Classical spins with compass terms on the 1/5-depleted square lattice, with J₁, K₁, J₁′ and J₂′

The infinite 1/5-depleted square lattice consists of the integer points (x, y) with x + 2y not divisible by 5, with metric R² = x² + y². Each site has a classical unit vector S in three dimensions, and each pair of class 1 has the energy J₁ S·S′ + K₁(n·S)(n·S′), each pair of class 1′ has the energy J₁′ S·S′ and each pair of class 2′ has the energy J₂′ S·S′. For the separation (x, y) from S to S′, n is the shortest integer vector along (x, y, 0).

class | R² | example | pairs per site
1 | 1 | (1,0) to (2,0) | 1
1′ | 1 | (0,1) to (1,1) | 1/2
2′ | 2 | (1,0) to (2,1), ends share 2 class-1 neighbours | 1/2

Bound the ground-state energy per site, E₀, for (J₁, K₁, J₁′, J₂′) = (−3, 4, 2, −1), (−5, −3, −2, −1), (2, −3, −1, −1) and (5, −5, 1, −1).

Lower bounds given as decimals are rounded down. Gaps come from the printed bounds.

The Luttinger–Tisza method relaxes |S| = 1 on every site to ⟨|S|²⟩ = 1 on average. The energy is then a quadratic form in Fourier modes, so E₀ ≥ min λ(k), where λ is the lowest eigenvalue of Λ = ½ Σ M e^(ik·r), summed over the separations r from one sublattice to another, with M the matrix of a bond S·MS′. Here k·r = ux + vy, and the sublattices are those of (0,1), (0,2), (1,0) and (1,1). The nonzero upper entries are
Λ(1x,2x) = Λ(1z,2z) = Λ(3x,4x) = Λ(3z,4z) = (1/2)J₁ e^(iv)
Λ(1x,3x) = Λ(2x,4x) = (1/2)J₁ e^(−iu) + (1/2)K₁ e^(−iu)
Λ(1x,4x) = Λ(1y,4y) = Λ(1z,4z) = (1/2)J₁′ e^(iu) + (1/2)J₂′ e^(i(−u+v))
Λ(1y,2y) = Λ(3y,4y) = (1/2)J₁ e^(iv) + (1/2)K₁ e^(iv)
Λ(1y,3y) = Λ(1z,3z) = Λ(2y,4y) = Λ(2z,4z) = (1/2)J₁ e^(−iu)
Λ(2x,3x) = Λ(2y,3y) = Λ(2z,3z) = (1/2)J₁′ e^(iv) + (1/2)J₂′ e^(i(−u−v))

Symmetric points of the zone, with some exact eigenvalues, are:
k₁ = (0°, 0°): (−K₁ − J₁′ − J₂′)/2 (×2), (−J₁′ − J₂′)/2 (×2), (K₁ − J₁′ − J₂′)/2 (×2), (J₁′ + J₂′ − 2J₁ − K₁)/2 (×2), (J₁′ + J₂′ − 2J₁)/2, (2J₁ + J₁′ + J₂′)/2, (2J₁ + K₁ + J₁′ + J₂′)/2 (×2)
k₂ = (36°, 72°): (−J₁′ − J₂′)/2, (J₁′ − J₂′)/2, and ten more
k₃ = (108°, 36°): (J₂′ − 2J₁ − K₁ − J₁′)/2 (×2), (J₂′ − 2J₁ − J₁′)/2, (J₁′ − K₁ − J₂′)/2 (×2), (J₁′ − J₂′)/2 (×2), (K₁ + J₁′ − J₂′)/2 (×2), (2J₁ − J₁′ + J₂′)/2, (2J₁ + K₁ − J₁′ + J₂′)/2 (×2)

For (−3, 4, 2, −1), the largest singular value of M is 3 in class 1, 2 in class 1′ and 1 in class 2′, so term by term E₀ ≥ −3 − (1/2)·2 − (1/2)·1 = −9/2.
In floating point, λ = −5/2, −3.6623, −9/2 at the symmetric points. The least found is −9/2, at k₃.
Collinear spins with periods (3,1), (−1,3), pointing along [0,0,−1] at (1,0), (2,0), (1,1), (2,1); [0,0,1] at (0,1), (0,2), (3,0), (2,2), have energies per site, coupling by coupling, of (−3, 0, −1, −1/2) and E = −9/2. So E₀ = −9/2.

For (−5, −3, −2, −1), the largest singular value of M is 8 in class 1, 2 in class 1′ and 1 in class 2′, so term by term E₀ ≥ −8 − (1/2)·2 − (1/2)·1 = −19/2.
Here λ = −8, −7.0765, −6 at the symmetric points. The least found is −8, at k₁. A grid of N steps along each reciprocal period misses at most B(2π/N)²/8, where B sums bounds on Λ's second derivatives in those phases. With B = 54/25, the grids N = 8, 64, 8192 (refined only where needed, in interval arithmetic) each have the least λ = −8, and so prove E₀ ≥ −8.17, −8.0027, −8.0001, in 0.2 s.
Parallel spins along (0,−1,0) have energies (−5, −3/2, −1, −1/2) and E = −8. So −8.0001 ≤ E₀ ≤ −8. Relative to the size of the upper bound, the gaps were 19% (terms) and 0.0013% (Luttinger–Tisza, all from the grid and rounding).

For (2, −3, −1, −1), the largest singular value of M is 2 in class 1, 1 in class 1′ and 1 in class 2′, so term by term E₀ ≥ −2 − (1/2)·1 − (1/2)·1 = −3.
Here λ = −3, −2.5616, −2 at the symmetric points. The least found is −3, at k₁.
Collinear spins with periods (2,−1), (1,2), pointing along [0,0,1] at (1,0), (0,2); [0,0,−1] at (0,1), (1,1), have energies (−2, 0, −1/2, −1/2) and E = −3. So E₀ = −3.

For (5, −5, 1, −1), the largest singular value of M is 5 in class 1, 1 in class 1′ and 1 in class 2′, so term by term E₀ ≥ −5 − (1/2)·1 − (1/2)·1 = −6.
Here λ = −5, −5.5249, −6 at the symmetric points. The least found is −6, at k₃.
Collinear spins with periods (3,1), (−1,3), pointing along [0,0,−1] at (1,0), (0,1), (3,0), (2,1); [0,0,1] at (2,0), (1,1), (0,2), (2,2), have energies (−5, 0, −1/2, −1/2) and E = −6. So E₀ = −6.